How low can the lattice energy of rigid-ion RbVCl₆ be, over all crystal structures?

Ions are modelled as classical hard spheres with central point charges: Rb⁺ of radius 1.5 Å, V⁵⁺ of radius 0.45 Å and Cl⁻ of radius 1.8 Å. Two ions that don't overlap have the energy Z_i Z_j/r, with r in Å, so the unit is e²/(4πε₀ Å), about 14.4 eV. The radii only define a model, which needn't reproduce a real compound. Bound E₀, the infimum of the Ewald energy per formula unit over all periodic arrangements with the composition RbVCl₆, at any density and with any cell.

Bounds are rounded outwards (lower ones down, upper ones up). Gaps come from the printed bounds.

Onsager spreads each charge over its ion's surface. By Newton's theorem no pair energy changes, and the total with the self-energies Z²/(2R) is a nonnegative field energy. So E₀ ≥ −(1/1.5 + 25/0.45 + 6/1.8)/2 ≈ −(0.6667 + 55.5556 + 3.3333)/2 ≥ −29.8. Shells of like sign may overlap, since that only lowers their repulsion. So the cations' shells can grow by δ if the anions' shrink by δ. The best δ solves 1/(1.5 + δ)² + 25/(0.45 + δ)² = 6/(1.8 − δ)², and δ = 1.06 gives E₀ ≥ −(1/2.56 + 25/1.51 + 6/0.74)/2 ≈ −(0.3906 + 16.5563 + 8.1081)/2 ≥ −12.53.

The contact distances are Rb–Rb 3, Rb–V 1.95, Rb–Cl 3.3, V–V 0.9, V–Cl 2.25, Cl–Cl 3.6, and the radius ratios are 0.83 and 0.25. Each structure type (or its antitype) below has its free parameters tuned within a range and is shrunk until ions touch. Only the nearest shells are listed.
type | Cl around Rb | Cl around V | touching, to 0.5% | volume (Å³) | E, at most
NaSbF₆ | 6 at 3.32, 24 at 6.39 | 6 at 2.55, 24 at 6.74 | Cl–Cl | 404 | −8.27
The first is Fm-3m with a = 11.73, Rb at (1/2, 1/2, 1/2), V at (0, 0, 0), Cl at (0.217, 0, 0).
The NaSbF₆ type lies 4.26 above the better smearing bound. No shells overlap in it, so all of that is field energy.

More generally, replace each pair energy by a smooth h_ij(r) that is no larger beyond contact. If the matrix of Fourier transforms ĥ_ij(k) is positive semidefinite, the sum of h over all pairs and self-pairs is a sum of squares over k, so E₀ ≥ −[h_RbRb(0) + h_VV(0) + 6h_ClCl(0)]/2. A semidefinite program takes h_ij as a Gaussian-smoothed pair energy plus a polynomial in r² times a Gaussian, and interval arithmetic verifies it. Its dual is the relaxed optimum, a set of neighbour shells (uncertified, and counted only above 0.02 neighbours) that no crystal need have. Gaps are relative to the best lattice energy found.
method | Cl touching Rb | Cl touching V | h_RbRb(0), h_VV(0), h_ClCl(0) | lower bound | gap | seconds (per Gaussian width)
ionic radii | – | – | 0.667, 55.556, 0.556 | −29.8 | 260% | –
shifted radii | – | – | 0.391, 16.556, 1.351 | −12.53 | 52% | –
degree 3 | 0 | 7.06 | 0.337, 11.030, 1.332 | −9.68 | 17% | 0.6
degree 7 | 1.37 | 6.63 | 0.307, 11.212, 1.250 | −9.51 | 15% | 1.1
degree 15 | 1.33 | 6.59 | 0.305, 11.197, 1.247 | −9.50 | 15% | 3.1
degree 23 | 1.34 | 6.59 | 0.305, 11.197, 1.247 | −9.50 | 15% | 6.0
So −9.50 ≤ E₀ ≤ −8.27.

nearest shells | relaxed optimum | NaSbF₆ type
Rb around Rb | – | 12 at 8.29, 6 at 11.73
V around Rb | 0.44 at 6.15, 1.71 at 7.64 | 6 at 5.87, 8 at 10.16
Cl around Rb | 1.34 at 3.30, 4.74 at 6.43 | 6 at 3.32, 24 at 6.39
V around V | 2.04 at 5.15, 12.7 at 6.56 | 12 at 8.29, 6 at 11.73
Cl around V | 6.59 at 2.25, 31.8 at 5.42 | 6 at 2.55, 24 at 6.74
Cl around Cl | 10.8 at 3.60, 20.8 at 5.84 | 4 at 3.60, 4 at 4.69
Without the hard cores between like charges, the bound falls to −11.32, and the optimum has Cl–Cl pairs at 1.93.